Cutting a Möbius ladder with 6 rungs into fragments: lower bounds in the attractive Hubbard model

The 12 sites have one orbital each, and the 18 bonds are 1–2–…–12, 1–7, 1–12, 2–8, 3–9, 4–10, 5–11 and 6–12. The Hamiltonian is H = −t Σ hᵢⱼ + U Σ nᵢ↑nᵢ↓, where hᵢⱼ = Σσ (c†ᵢσ cⱼσ + h.c.) hops along a bond. Here t = 1 and U = −6, so energies are in units of t.

We bound E₀, the lowest energy of this finite lattice model with 14 electrons, using interacting pieces of at most six sites.

Bounds are rounded outwards (lower ones down, upper ones up). Gaps and percentages come from the printed numbers.

From above, the best determinant found gives −46.741 and a Lanczos vector of spin 0 over 627,264 determinants gives E₀ ≤ −48.245, with a hopping energy of −11.0. For a lower bound, put xᵢ = nᵢ − 1 and qᵢ = xᵢ²/2. Since Σxᵢ = 2, the on-site terms equal −6Σqᵢ − 6, and any multiple μ(Σxᵢ − 2) can be subtracted. If H is cut into pieces, E₀ is at least the sum of their lowest eigenvalues, each taken over all electron numbers N and spins S (Anderson's bound).

Start with the stars (a site and its neighbours). Each term is shared equally among those of the 12 pieces that contain it. Here μ = 0, which leaves a constant of −6. Like pieces share a row.

piece | how many | N, S | energy ≥
−(1/2)(h₁₂ + h₂₃ + h₂₈) − (3/2)(q₁ + q₂ + q₃ + q₈) | 12 | tie, 2 to 6 electrons | −3.9691

So E₀ ≥ −6 − 12×3.9691 = −53.6292. The pieces' ground states disagree: ⟨q₁⟩ is 0.348 in {1, 2, 7, 12} but 0.433 in {1, 6, 11, 12} (the symmetry-averaged trial state has 0.434). Moving a little of a term to the piece where it contributes the higher energy raises the sum.

The next table tunes the shares, then adds a free-electron piece that spans the whole graph (its minimum is −Σ|one-electron levels|), and then lets overlapping pieces trade terms Sᵢ·Sⱼ, xᵢxⱼ and longer hops that cancel in the sum. Each entry has its own tuned μ.

pieces | how many | sites in each | equal | tuned | free piece | trades | gap/hopping energy | seconds
bonds | 18 | 2 | −60.55 | −60.55 | −56.18 | −56.18 | 72% | 0.2
stars | 12 | 4 | −53.63 | −51.24 | −51.24 | −51.11 | 26% | 0.2
connected triples | 36 | 3 | −56.28 | −54.75 | −53.84 | −53.35 | 46% | 0.4
squares | 6 | 4 | −52.97 | −52.97 | −52.51 | −52.41 | 38% | 0.3
connected sets of four | 66 | 4 | −54.79 | −51.19 | −51.19 | −50.74 | 23% | 2.3
fused squares (joined in pairs where they share a bond) | 6 | 6 | −50.49 | −49.55 | −49.55 | −49.47 | 11% | 3.2
bonds with all their neighbours | 18 | 6 | −50.94 | −49.54 | −49.54 | −49.33 | 9.9% | 11

For the bonds with all their neighbours, the three steps remove 52%, 0% and 8% of the equal shares' gap.

Here is a whole certificate on the bonds with all their neighbours, with the shares from the column “tuned” rounded. Here μ = 0.31, which leaves a constant of −5.38. Copies are images under the symmetries of H. A piece's slack is its mean in the symmetry-averaged trial state less its bound.

piece | copies | N, S | energy ≥ | slack
−0.05(h₁₂ + h₃₄) − 0.12h₂₃ − 0.04(h₂₈ + h₃₉) − 0.02h₈₉ − 0.03(q₁ + q₄) − 0.58(q₂ + q₃) − 0.06(q₈ + q₉) − 0.01(x₁ + x₄) − 0.02(x₂ + x₃) | 12 | 8, 0 | −0.825 | 0.036
−0.38(h₁₂ + h₂₃ + h₇₈ + h₈₉) − 0.13(h₁₇ + h₃₉) − 0.58h₂₈ − 0.49(q₁ + q₃ + q₇ + q₉) − 3.68(q₂ + q₈) − 0.06(x₁ + x₃ + x₇ + x₉) − 0.13(x₂ + x₈) | 6 | 8, 0 | −5.726 | 0.160

So E₀ ≥ −5.38 − 12×0.825 − 6×5.726 = −49.636. The slacks of all copies add up to 1.392, which is this certificate's gap up to rounding, and 69% of that lies in the piece on {1, 2, 3, 7, 8, 9} and its images. The best entry in the table of all the cuts gives −49.33 ≤ E₀ ≤ −48.245.